Bazley's projection for a perturbed oscillator in three dimensions

(a) A particle in three dimensions has H = −∇² + V with V = V₀ + P, V₀ = r² and P = 6/(r²(r² + 1)) (ħ²/2m = 1). E₀ is its lowest energy. Bound E₀ from below using only matrix elements of 1/P.
(b) E₀ is its lowest energy with angular momentum ℓ = 1. The rest is as in (a).

Bounds are rounded outwards (lower ones down, upper ones up). Gaps and percentages come from the rounded numbers as printed.

(a) The ground state has no node, so work among radial states. Here ∇²ψ = ψ″ + 2ψ′/r, with weight r².

With V₀ alone the levels are eₙ = 4n + 3, so E₀ ≥ 3. As P > 0, Cauchy–Schwarz gives P ≥ Σ|φᵢ⟩(M⁻¹)ᵢⱼ⟨φⱼ| over the first few eigenfunctions, with Mᵢⱼ = (φᵢ, φⱼ/P). This leaves all other levels unmoved. Here 1/P = r⁴/6 + r²/6. In units of ‖φ₀‖², integrals are averages over e^(−r²), with ⟨rⁿ⁺²⟩/⟨rⁿ⟩ = (n + 3)/2.

Start with φ₀ = e^(−r²/2):
  M₀₀ = ⟨r²/6 + r⁴/6⟩ = 1/4 + 5/8 = 7/8
The lowest level moves to 3 + 8/7 = 29/7, which is under e₁ = 7 and so bounds E₀.

Add φ₁ = (1 − 2r²/3)e^(−r²/2), of energy 7 and squared norm 2/3:
  M₀₁ = ⟨r²/6 + r⁴/18 − r⁶/9⟩ = 1/4 + 5/24 − 35/24 = −1
  M₁₁ = ⟨r²/6 − r⁴/18 − 4r⁶/27 + 2r⁸/27⟩ = 1/4 − 5/24 − 35/18 + 35/8 = 89/36
On this span the operator is diag(e) + M⁻¹diag(‖φ‖²) = [[1717/335, 192/335], [288/335, 2513/335]]. Its characteristic equation 67E² − 846E + 2543 = 0 has no root below 4.93, which is under e₂ = 11 and so bounds E₀.

Add φ₂ = (1 − 4r²/3 + 4r⁴/15)e^(−r²/2), of energy 11 and squared norm 8/15:
  M₀₂ = ⟨r²/6 − r⁴/18 − 8r⁶/45 + 2r⁸/45⟩ = 1/4 − 5/24 − 7/3 + 21/8 = 1/3
  M₁₂ = ⟨r²/6 − r⁴/6 − 19r⁶/135 + 22r⁸/135 − 4r¹⁰/135⟩ = 1/4 − 5/8 − 133/72 + 77/8 − 77/8 = −20/9
  M₂₂ = ⟨r²/6 − 5r⁴/18 − 8r⁶/135 + 4r⁸/15 − 8r¹⁰/75 + 8r¹²/675⟩ = 1/4 − 25/24 − 7/9 + 63/4 − 693/20 + 1001/40 = 41/9
On this span the operator is diag(e) + M⁻¹diag(‖φ‖²) = [[33381/5663, 6592/5663, 9664/28315], [9888/5663, 46337/5663, 11136/28315], [3624/5663, 2784/5663, 63901/5663]]. Its characteristic equation 809E³ − 20517E² + 165547E − 419847 = 0 has no root below 5.2, which is under e₃ = 15 and so bounds E₀.

Upper bound. Take ψ = (r² + r⁴)φ with φ = e^(−3r²/4), where the prefactor cancels the denominator of P. Averaging over the normalized φ², ⟨rⁿ⁺²⟩/⟨rⁿ⟩ = (n + 3)/3, so ⟨r²⟩ = 1, ⟨r⁴⟩ = 5/3, ⟨r⁶⟩ = 35/9, ⟨r⁸⟩ = 35/3 and ⟨r¹⁰⟩ = 385/9. Then
  norm = ⟨r⁸ + 2r⁶ + r⁴⟩ = 35/3 + 70/9 + 5/3 = 190/9
  kinetic = ⟨9r¹⁰/4 − 15r⁸/2 + r⁶/4 + 10r⁴ + 4r²⟩ = 385/4 − 175/2 + 35/36 + 50/3 + 4 = 547/18
  potential = ⟨r¹⁰ + 2r⁸ + r⁶ + 6r⁴ + 6r²⟩ = 385/9 + 70/3 + 35/9 + 10 + 6 = 86
and E₀ ≤ (547/18 + 86)/(190/9) = 419/76 < 5.52.

So 5.20 ≤ E₀ ≤ 5.52, a gap of 14% of the shift that P causes (2.32). Numerically (uncertified) E₀ ≈ 5.324. On the same scale the lower bounds 3.00, 4.14, 4.93 and 5.20 miss it by 100%, 51%, 17% and 5.3%, and the upper by 8.4%.

(b) Writing ψ = rYf(r), with Y a spherical harmonic, makes f a radial function in 5 dimensions, with ∇²f = f″ + 4f′/r and weight r⁴.

With V₀ alone the levels are eₙ = 4n + 5, so E₀ ≥ 5. Here 1/P = r⁴/6 + r²/6. In units of ‖φ₀‖², integrals are averages over e^(−r²), with ⟨rⁿ⁺²⟩/⟨rⁿ⟩ = (n + 5)/2.

Start with φ₀ = e^(−r²/2):
  M₀₀ = ⟨r²/6 + r⁴/6⟩ = 5/12 + 35/24 = 15/8
The lowest level moves to 5 + 8/15 = 83/15, which is under e₁ = 9 and so bounds E₀.

Add φ₁ = (1 − 2r²/5)e^(−r²/2), of energy 9 and squared norm 2/5:
  M₀₁ = ⟨r²/6 + r⁴/10 − r⁶/15⟩ = 5/12 + 7/8 − 21/8 = −4/3
  M₁₁ = ⟨r²/6 + r⁴/30 − 8r⁶/75 + 2r⁸/75⟩ = 5/12 + 7/24 − 21/5 + 231/40 = 137/60
On this span the operator is diag(e) + M⁻¹diag(‖φ‖²) = [[21313/3605, 768/3605], [384/721, 6705/721]]. Its characteristic equation 3605E² − 54838E + 197793 = 0 has no root below 5.87, which is under e₂ = 13 and so bounds E₀.

Upper bound. Take f = (r² + r⁴)φ with φ = e^(−r²), where the prefactor cancels the denominator of P. Averaging over the normalized φ², ⟨rⁿ⁺²⟩/⟨rⁿ⟩ = (n + 5)/4, so ⟨r²⟩ = 5/4, ⟨r⁴⟩ = 35/16, ⟨r⁶⟩ = 315/64, ⟨r⁸⟩ = 3465/256 and ⟨r¹⁰⟩ = 45045/1024. Then
  norm = ⟨r⁸ + 2r⁶ + r⁴⟩ = 3465/256 + 315/32 + 35/16 = 6545/256
  kinetic = ⟨4r¹⁰ − 8r⁸ − 4r⁶ + 8r⁴ + 4r²⟩ = 45045/256 − 3465/32 − 315/16 + 35/2 + 5 = 18045/256
  potential = ⟨r¹⁰ + 2r⁸ + r⁶ + 6r⁴ + 6r²⟩ = 45045/1024 + 3465/128 + 315/64 + 105/8 + 15/2 = 98925/1024
and E₀ ≤ (18045/256 + 98925/1024)/(6545/256) = 183/28 < 6.54.

So 5.87 ≤ E₀ ≤ 6.54, a gap of 55% of the shift that P causes (1.22). Numerically (uncertified) E₀ ≈ 6.217. On the same scale the lower bounds 5.00, 5.53 and 5.87 miss it by 100%, 56% and 28%, and the upper by 26%.